Raising a 2-RDM bound without knowing the answer: 7 electrons in 8 orbitals of MnH₄ with its Mn–H2, Mn–H3, Mn–H4 and Mn–H5 bonds stretched to 2.50 Å

MnH₄, tetrahedral at the metal, with its Mn–H2, Mn–H3, Mn–H4 and Mn–H5 bonds stretched from 1.67 to 2.50 Å. We keep 7 electrons in 8 localized ROHF/def2-SVP orbitals of the doublet, and freeze the other 22. Filled in the mean field: 1 = s(H2) − s(H4), 2 = σ(H2–Mn–H5), 3 = σ(H2–Mn–H3). Half filled: 4 = d(Mn). Empty: 5 = s(H2) − s(H3) + s(H4) − s(H5), 6 = s(Mn), 7 = dxy(Mn), 8 = dxz(Mn).

H = Σ h_pq E_pq + ½ Σ (pq|rs)(E_pq E_rs − δ_qr E_ps), where E_pq = a_p†a_q + b_p†b_q, and a and b annihilate up and down electrons. Our bounds are for this finite model, defined by these rounded integrals, with h_pq = h_qp, (pq|rs) = (qp|rs) = (rs|pq) and all others zero. Repulsion integrals under 15 were replaced by their mean field. All energies are in millihartree.
h11 = −1575, h22 = −1611, h33 = −1611, h44 = −2139, h55 = −1539, h66 = −1486, h77 = −2119, h88 = −2119, h12 = −6, h13 = −6, h16 = −4, h17 = −54, h18 = 54, h23 = −26, h26 = −88, h27 = 30, h28 = 49, h36 = −88, h37 = −49, h38 = −30, h56 = −1
(11|11) = 329, (11|22) = 183, (11|33) = 183, (11|44) = 241, (11|55) = 245, (11|66) = 234, (11|77) = 241, (11|88) = 241, (22|22) = 327, (22|33) = 182, (22|44) = 252, (22|55) = 240, (22|66) = 236, (22|77) = 252, (22|88) = 252, (33|33) = 327, (33|44) = 252, (33|55) = 240, (33|66) = 236, (33|77) = 252, (33|88) = 252, (44|44) = 874, (44|55) = 231, (44|66) = 308, (44|77) = 778, (44|88) = 778, (55|55) = 266, (55|66) = 242, (55|77) = 231, (55|88) = 231, (66|66) = 254, (66|77) = 305, (66|88) = 305, (77|77) = 813, (77|88) = 751, (88|88) = 813
(12|12) = 34, (13|13) = 34, (15|15) = 99, (16|16) = 40, (23|23) = 30, (25|25) = 90, (26|26) = 40, (35|35) = 90, (36|36) = 40, (47|47) = 32, (48|48) = 32, (56|56) = 64, (78|78) = 31
(11|15) = −59, (11|16) = 24, (11|23) = 33, (11|25) = 46, (11|35) = 46, (11|56) = −65, (22|13) = 17, (22|15) = 29, (22|23) = −18, (22|25) = −82, (22|26) = −37, (22|35) = 36, (22|36) = 23, (22|56) = 33, (33|12) = 17, (33|15) = 29, (33|23) = −18, (33|25) = 36, (33|26) = 23, (33|35) = −82, (33|36) = −37, (33|56) = 33, (44|16) = −19, (44|17) = 54, (44|18) = −54, (44|26) = 54, (44|27) = −30, (44|28) = −49, (44|36) = 54, (44|37) = 49, (44|38) = 30, (55|26) = −21, (55|36) = −21, (77|16) = −18, (77|17) = 57, (77|18) = −51, (77|26) = 51, (77|27) = −31, (77|28) = −47, (77|36) = 51, (77|37) = 52, (77|38) = 28, (88|16) = −18, (88|17) = 51, (88|18) = −57, (88|26) = 51, (88|27) = −28, (88|28) = −52, (88|36) = 51, (88|37) = 47, (88|38) = 31
(12|13) = 29, (12|15) = 47, (12|16) = −25, (12|23) = 19, (12|25) = 29, (13|15) = 47, (13|16) = −25, (13|23) = 19, (13|35) = 29, (15|16) = −54, (15|56) = 17, (23|25) = 33, (23|35) = 33, (23|56) = −37, (25|26) = 27, (25|36) = −30, (25|56) = −46, (26|35) = −30, (35|36) = 27, (35|56) = −46

We want a good lower bound on the energy E of the lowest doublet, and will compare with a trial state only at the end. The variational 2-RDM (two-electron reduced density matrix) lower bound, or bootstrap, is a semidefinite program. Its unknowns are the one- and two-body moments (expectation values), and it minimizes ⟨H⟩ under conditions that the true state meets. The moments that it finds, the minimizer, need not be those of any state. They can be taken real, and averaged over spin rotations and the changes of orbitals' signs that leave H unchanged. For an open shell, averaging over rotations makes the program smaller but the bound weaker. We start with the sum rules ⟨N⟩ = 7, ⟨E_pq N⟩ = 7⟨E_pq⟩ and ⟨S²⟩ = ¾, and with ⟨O†O⟩ ≥ 0 for every O that removes two electrons (the P condition), adds two (Q) or moves one (G). At each step we try further conditions, going on to larger ones, up to a limit, if none gains much. We shortlist them by their results, and from that list keep the cheapest that gains at least three quarters as much as the best.

For orbital 1, say, α1 = a1†a1, β1 = b1†b1, α1′ = 1 − α1, n1 = E11, m1 = 2 − n1, q1 = n1 − 1, S1 is its spin, and s1 and d1 project on single and double occupation. Numbers are computed in floating point unless they are called proved. Proved bounds are rounded outwards. Unproved energies and gains can be off by 1 in their last digit, as we round them so that they add up. Working uses the printed numbers, an expectation value given without working uses the unrounded moments, and a 0 may be a small number rounded.

Step 1. P, Q and G give −7483.096. We show a few of the moments, rounded, in units of 10⁻⁴.
moment | meaning | minimizer
m1 | holes in orbital 1 | 6006
n7 | electrons in dxy(Mn) | 5872
n8 | electrons in dxz(Mn) | 5872
m1n7 | holes in orbital 1 times electrons in dxy(Mn) | 4333
m1n8 | holes in orbital 1 times electrons in dxz(Mn) | 4333
m2n8 | holes in σ(H2–Mn–H5) times electrons in dxz(Mn) | 3137
S1·S7 | spin correlation of orbital 1 and dxy(Mn) | −1937
S1·S8 | spin correlation of orbital 1 and dxz(Mn) | −1937
S2·S8 | spin correlation of σ(H2–Mn–H5) and dxz(Mn) | −1323
E32 | an electron from σ(H2–Mn–H5) to σ(H2–Mn–H3) | 2238
E62² | a pair from σ(H2–Mn–H5) to s(Mn) | −1955
E63² | a pair from σ(H2–Mn–H3) to s(Mn) | −1955

Erdahl's T1 condition is ⟨O†O + OO†⟩ ≥ 0 for any sum O of products of three annihilators. The three-body terms cancel. T2 is like T1, but for products of a creator followed by two annihilators. The negative eigenvalues of the whole T1 matrix, over spin orbitals, add up to −29596 in those units, with most weight on products of the orbitals 236 (5%), 157 (5%), 158 (5%) and 256 (4%). Those of T2 add up to −132811, led by 6†56 (2%), 6†16 (2%), 6†26 (2%) and 6†36 (2%).

To find the numbered tests, we scan thousands of simple inequalities at the minimizer, and pick a few that it breaks, favouring short ones with a large estimated gain.

(1) The spin of orbital 5 can couple to s(Mn) only while that holds one electron, and S5·S6 is −¾ in a singlet and ¼ in a triplet. So S5·S6 ≥ −¾ s6.
⟨¾ s6 + S5·S6⟩ = ¾(554) + (−1037) = −621.5, which is impossible.

(2) While s(Mn) holds one electron, the other orbitals have spin 0 or 1, to make ½ in all. Then S6·S = ½(S² + S6² − (S − S6)²) is ¾ or −¼. So S6·S ≥ −¼ s6.
⟨S6·S⟩ = ⟨¾ s6 + S1·S6 + S2·S6 + S3·S6 + S4·S6 + S5·S6 + S6·S7 + S6·S8⟩ = ¾(554) + (−107) + (−166) + (−166) + (−12) + (−1037) + 25 + 25 = −1022.5
⟨¼ s6 + S6·S⟩ = ¼(554) + (−1022.5) = −884, which is impossible.

(3) The spin of s(Mn) can't pair fully with σ(H2–Mn–H3) and orbital 5 at once. They have spin j ≤ 1, and its product with a spin ½ is at least −(j + 1)/2. So S6·(S3 + S5) ≥ −s6.
⟨s6 + S3·S6 + S5·S6⟩ = 554 + (−166) + (−1037) = −649, which is impossible.

Three sets in braces give the orbitals for each of O's three factors. Doublet or quartet limits O to that spin. We can ask that a few orbitals have a positive reduced density matrix, with only the electron numbers and spins that the other orbitals can complete. Its higher moments are new unknowns, shared with any other condition on those orbitals. Occupation probabilities are only the diagonal of a density matrix: each pattern of up and down electrons on the orbitals gets a nonnegative probability.
A condition's cost is its number of Lagrange multipliers: one for an equation or inequality, and r(r + 1)/2 for each spin block with r rows, which makes 6304 for P, Q and G. Its least eigenvalue is that of its matrix at the current minimizer, in the moments' units, with a row for each distinct product of operators. Its gain is the rise in the bound when we add it and solve again. A density matrix has a row for each allowed state. Higher moments are chosen to make the least eigenvalue as large as possible, even where kept conditions share them.
To search for good orbitals for a type of condition, we estimate the gains of many choices, solve with up to three of the most promising, and list the best. Other candidates may just take the orbitals of a numbered test. In all we solve with 15 conditions, and list 10.
condition | cost | least eigenvalue | gain
(3) alone | 1 | – | 1.114
(2) for every choice of orbitals | 8 | – | 1.561
density matrix of {5,6} | 15 | −104 | 1.550
occupation probabilities of {2,5,6} | 36 | −26 | 1.547
density matrix of {2,5,6} | 105 | −30 | 2.576
(3) for every choice of orbitals | 168 | – | 1.202
density matrices of {1,5,6}, {2,5,6} and {3,5,6} | 315 | −36 | 4.652
quartet T2 on {2,3,5,6}†{2,5,6,7}{3,5,6,7} | 820 | −481 | 3.398
doublet T1 on {5,6}{1,2,3}{1,2,7,8} | 820 | −889 | 9.426
T2 on {1,5,6}†{1,5}{6,7,8} | 837 | −448 | 3.250
We keep doublet T1 on {5,6}{1,2,3}{1,2,7,8}, and the bound rises to −7473.670.

Step 2. The unit is now 10⁻³. From here on we mostly pick moments that have changed a lot, or that a test below depends on.
moment | meaning | last minimizer | minimizer
n4 | electrons in d(Mn) | 107 | 218
n6 | electrons in s(Mn) | 200 | 185
n4q5 | electrons in d(Mn) times excess electrons in orbital 5 | −104 | −147
S5·S7 | spin correlation of orbital 5 and dxy(Mn) | −33 | −72
E53 | an electron from σ(H2–Mn–H3) to orbital 5 | −11 | −8

The negative eigenvalues of T1 add up to −1961, led by 126 (6%), 136 (6%), 236 (5%) and 138 (3%). Those of T2 add up to −9219, led by 6†56 (2%), 6†16 (2%), 6†26 (2%) and 6†36 (2%).

(4) X = n4 + q5, the electrons in d(Mn) and orbital 5 less 1, takes integer values, so X² ≥ X.
⟨X⟩ = ⟨n4 + q5⟩ = 218 + (−63) = 155
⟨X²⟩ = ⟨1 + n4 + 2 d4 − s5 + 2 n4q5⟩ = 1000 + 218 + 2(1) − 847 + 2(−147) = 79
⟨½X(X − 1)⟩ = ½(79) − ½(155) = −38, which is impossible.

(5) The spin of s(Mn) can't pair fully with σ(H2–Mn–H5) and orbital 5 at once. They have spin j ≤ 1. So S6·(S2 + S5) ≥ −s6.
⟨s6 + S2·S6 + S5·S6⟩ = 53 + (−15) + (−86) = −48, which is impossible.

Braces limit O to some orbitals.
We solve with 14 conditions, and list 9.
condition | cost | least eigenvalue | gain
(4) for every choice of orbitals | 28 | – | 0.126
occupation probabilities of {1,5,6} | 36 | −1.9 | 0.562
density matrix of {2,5,6} | 105 | −2.5 | 1.414
(5) for every choice of orbitals | 168 | – | 0.442
T2 on {2,3,6}†{6}{1,2,5} | 216 | −36 | 0.819
quartet T2 on {2,3,5,6} | 300 | −38 | 1.196
density matrices of {1,5,6}, {2,5,6} and {3,5,6} | 315 | −3.2 | 3.085
doublet T1 on {1,3}{1,5,6}{2,5,6} | 325 | −20 | 1.132
density matrix of {2,3,5,6} | 944 | −0.90 | 8.254
We keep the density matrix of {2,3,5,6}, and the bound rises to −7465.416.

Step 3.
moment | meaning | last minimizer | minimizer
d6 | s(Mn) doubly occupied | 66 | 33
m2m3 | holes in σ(H2–Mn–H5) times holes in σ(H2–Mn–H3) | 150 | 98
m3n7 | holes in σ(H2–Mn–H3) times electrons in dxy(Mn) | 299 | 325
S5·S6 | spin correlation of orbital 5 and s(Mn) | −86 | −55
E32 | an electron from σ(H2–Mn–H5) to σ(H2–Mn–H3) | 209 | 230

The negative eigenvalues of T1 add up to −1756, led by 127 (4%), 128 (4%), 137 (4%) and 237 (4%). Those of T2 add up to −7862, led by 5†17 (2%), 5†18 (2%), 1†17 (2%) and 1†18 (2%).

(6) X = α1′ + α2′ + α3′ − α7 − α8 takes integer values, so X(X − 1) ≥ 0.
⟨½X(X − 1)⟩ = ⟨α7 + α8 + α1′α2′ + α1′α3′ − α1′α7 − α1′α8 + α2′α3′ − α2′α7 − α2′α8 − α3′α7 − α3′α8 + α7α8⟩ = 275 + 275 + 45 + 46 − 160 − 159 + 25 − 84 − 130 − 129 − 84 + 59 = −21, which is impossible.

T2′ extends T2 by letting each of its two squares add its own single annihilators, on any of the same orbitals, to O. The stability condition is ⟨[O†, [H, O]]⟩ ≥ 0 for every combination O of the E_pq, which keeps N and S and so can't lower the energy.
We solve with 20 conditions, and list 12.
condition | cost | least eigenvalue | gain
(6) alone | 1 | – | 0.218
density matrix of {1,5,6} | 105 | −1.8 | 0.987
density matrices of {1,5,6}, {1,5,7} and {1,5,8} | 315 | −3.4 | 1.080
density matrices of {1,5,6}, {2,5,6} and {3,5,6} | 315 | −1.8 | 0.987
T1 on {1,2}{7,8}{1,2,3,5} | 355 | −18 | 0.543
quartet T2 on {1,2,3,5,6}†{1,3,7,8}{2,3,7,8} | 1275 | −37 | 1.464
doublet T1 on {3,5,6}{1,2,5,6}{1,2,5,7} | 1431 | −38 | 4.137
stability condition | 2080 | – | 0.000
quartet T2 on {1,2,3,5,6,7,8}†{1,3,7,8}{2,3,7,8} | 2485 | −49 | 2.399
T1 on {1,2,3,5,6,7} | 2695 | −54 | 7.128
T2′ on {1,3,5,7}†{1,5}{1,5,6,7,8} | 3332 | −70 | 1.153
T1 on {1,2,3}{1,2,3,5,8}{1,3,5,6,7} | 3332 | −49 | 8.661
We keep T1 on {1,2,3,5,6,7}, and the bound rises to −7458.288.

Step 4.
moment | meaning | last minimizer | minimizer
q5 | excess electrons in orbital 5 | −65 | −55
n4q5 | electrons in d(Mn) times excess electrons in orbital 5 | −149 | −160
S1·S5 | spin correlation of orbital 1 and orbital 5 | 55 | 80
S5·S7 | spin correlation of orbital 5 and dxy(Mn) | −84 | −116
E52² | a pair from σ(H2–Mn–H5) to orbital 5 | −46 | −60

The negative eigenvalues of T1 add up to −1220, led by 128 (10%), 138 (6%), 238 (6%) and 118 (4%). Those of T2 add up to −5754, led by 5†18 (2%), 8†18 (2%), 7†18 (2%) and 6†18 (2%).

(7) X = α4 + β4 + α5 + β5 + α6 − 1 takes integer values, so X(X − 1) ≥ 0.
⟨½X(X − 1)⟩ = ⟨1 − α4 − β4 − α5 − β5 − α6 + α4β4 + α4α5 + β4α5 + α4β5 + β4β5 + α4α6 + β4α6 + α5β5 + α5α6 + β5α6⟩ = 1000 − 101 − 101 − 473 − 473 − 93 + 1 + 14 + 7 + 7 + 14 + 12 + 6 + 73 + 24 + 55 = −28, which is impossible.

We solve with 8 conditions, and list 5.
condition | cost | least eigenvalue | gain
(7) alone | 1 | – | 0.087
T2 on {1,2,3,5,6,8}†{8}{1,2,3} | 837 | −23 | 0.386
density matrix of {1,4,7,8} | 944 | −0.26 | 13.711
T1 on {1,2,3}{1,2,3,5,8}{1,3,5,6,7} | 3332 | −40 | 3.898
doublet T1 on {1,2,3,6}{1,2,5,8}{1,2,3,6,7,8} | 4095 | −49 | 5.238
We keep the density matrix of {1,4,7,8}, and the bound rises to −7444.577.

Step 5.
moment | meaning | last minimizer | minimizer
m1 | holes in orbital 1 | 616 | 510
S1·S7 | spin correlation of orbital 1 and dxy(Mn) | −177 | −112
S1·S8 | spin correlation of orbital 1 and dxz(Mn) | −169 | −117
E73 | an electron from σ(H2–Mn–H3) to dxy(Mn) | 72 | 130
E82 | an electron from σ(H2–Mn–H5) to dxz(Mn) | −63 | −130

The negative eigenvalues of T1 add up to −1101, led by 128 (9%), 238 (6%), 138 (6%) and 127 (5%). Those of T2 add up to −4630, led by 5†28 (2%), 6†18 (2%), 2†28 (2%) and 5†38 (2%).

We solve with 13 conditions, and list 9.
condition | cost | least eigenvalue | gain
occupation probabilities of {1,4,5} | 36 | −0.72 | 0.036
density matrices of {1,2,3}, {1,2,4}, {1,4,5} and {2,5,8} | 420 | −2.2 | 0.229
doublet T1 on {1,2,3,8}{2,3,5,8}{2,5,6,8} | 1711 | −36 | 1.148
quartet T2 on {1,2,3,5,6}†{1,3,5,6,7,8}{2,3,5,6,7,8} | 5565 | −33 | 2.585
T1 on {1,2,3,5,6,7,8} | 6958 | −50 | 6.747
T2 on {1,2,3,5,6}†{2,7,8}{1,2,3,5,6} | 13070 | −43 | 3.126
T2′ on {1,2,3,5,6,7,8}†{2,3}{2,3,5,6,7,8} | 13951 | −52 | 2.675
doublet T1 | 14196 | −50 | 6.237
all of T1 | 15792 | −50 | 7.148
We keep T1 on {1,2,3,5,6,7,8}, and the bound rises to −7437.830.

Step 6.
moment | meaning | last minimizer | minimizer
n6n8 | electrons in s(Mn) times electrons in dxz(Mn) | 143 | 57
S1·S4 | spin correlation of orbital 1 and d(Mn) | 1 | 7
S4·S6 | spin correlation of d(Mn) and s(Mn) | 4 | 22
E72 | an electron from σ(H2–Mn–H5) to dxy(Mn) | −110 | −124
E53² | a pair from σ(H2–Mn–H3) to orbital 5 | −46 | −55

The negative eigenvalues of T1 add up to −70, led by 245 (23%), 345 (23%), 224 (9%) and 334 (9%). Those of T2 add up to −1758, led by 1†15 (2%), 6†45 (2%), 7†27 (1%) and 8†38 (1%).

(8) While d(Mn) holds one electron, the other orbitals have spin 0 or 1, to make ½ in all. Then S4·S = ½(S² + S4² − (S − S4)²) is ¾ or −¼. So S4·S ≤ ¾ s4.
⟨S4·S⟩ = ⟨¾ s4 + S1·S4 + S2·S4 + S3·S4 + S4·S5 + S4·S6 + S4·S7 + S4·S8⟩ = ¾(186) + 7 + (−13) + (−13) + 13 + 22 + 16 + 16 = 187.5
⟨¾ s4 − S4·S⟩ = ¾(186) − 187.5 = −48, which is impossible.

We solve with 8 conditions, and list 7.
condition | cost | least eigenvalue | gain
(8) alone | 1 | – | 0.369
(8) for every choice of orbitals | 8 | – | 0.369
occupation probabilities of {1,2,3} | 36 | 1.4 | 0.000
density matrices of {1,2,3}, {1,2,4}, {1,2,5} and {1,2,6} | 420 | 0.03 | 0.000
quartet T2 on {1,2,3,5,6,7,8} | 10878 | −26 | 1.559
doublet T1 | 14196 | −20 | 0.401
all of T1 | 15792 | −20 | 0.401
The last addition has cut the gain of doublet T1 from 6.237 to 0.401. We keep quartet T2 on {1,2,3,5,6,7,8}, and the bound rises to −7436.271.

We stop here, as the conditions' gains have become small next to their total so far.

How much is still missing? The bound has risen by 46.825, while the sum of T2's negative eigenvalues, in units of 10⁻³, has gone from −13281 to −879. But that sum can't see what T2 itself misses, so a small one doesn't mean a small gap. To know, we need an upper bound.
A configuration lists the number of electrons in each orbital. The upper bound comes from a trial state, here the lowest doublet eigenvector, at −7404.260. Its main configurations, with their weights rounded down, are 12201010 18.8%, 12201001 18.8%, 22201000 11.9%, 22101010 11.2%, 21201001 11.2%, 21201010 4.9%. So the gap was 78.836 and is now 32.011, with 59% of it closed.

These six additions cost 23239. Leaving out each addition in turn would lose 0.000, 2.035, 0.000, 11.932, 4.131 and 1.559. So T1 on {1,2,3,5,6,7}, for one, could now be dropped. For comparison, P, Q and G would leave 48.239 with all of T1 at a cost of 15792, or 26.182 with all of T2′ at a cost of 164856.

For the member of the multiplet with Sz = S, which S₊ annihilates, instead of the average over rotations, P, Q and G alone would cost 18200 and leave an energy gap of 62.171.

For the conditions that we kept, the Lagrange multipliers write H as a constant plus terms with nonnegative expectation values (a sum-of-squares certificate, too long to print). Rounding them and the trial state, checking in exact arithmetic and rounding the result outwards proves −7436.272 ≤ E ≤ −7404.259.
Evaluating the certificate in the trial state shows where the remaining gap is, rounded so as to add up: 1.384 in P, 1.645 in Q, 10.705 in G, 2.019 in the density matrix of {2,3,5,6}, 2.700 in the density matrix of {1,4,7,8}, 10.240 in T1 on {1,2,3,5,6,7,8} and 3.318 in quartet T2 on {1,2,3,5,6,7,8}. The other conditions have under 0.001 each.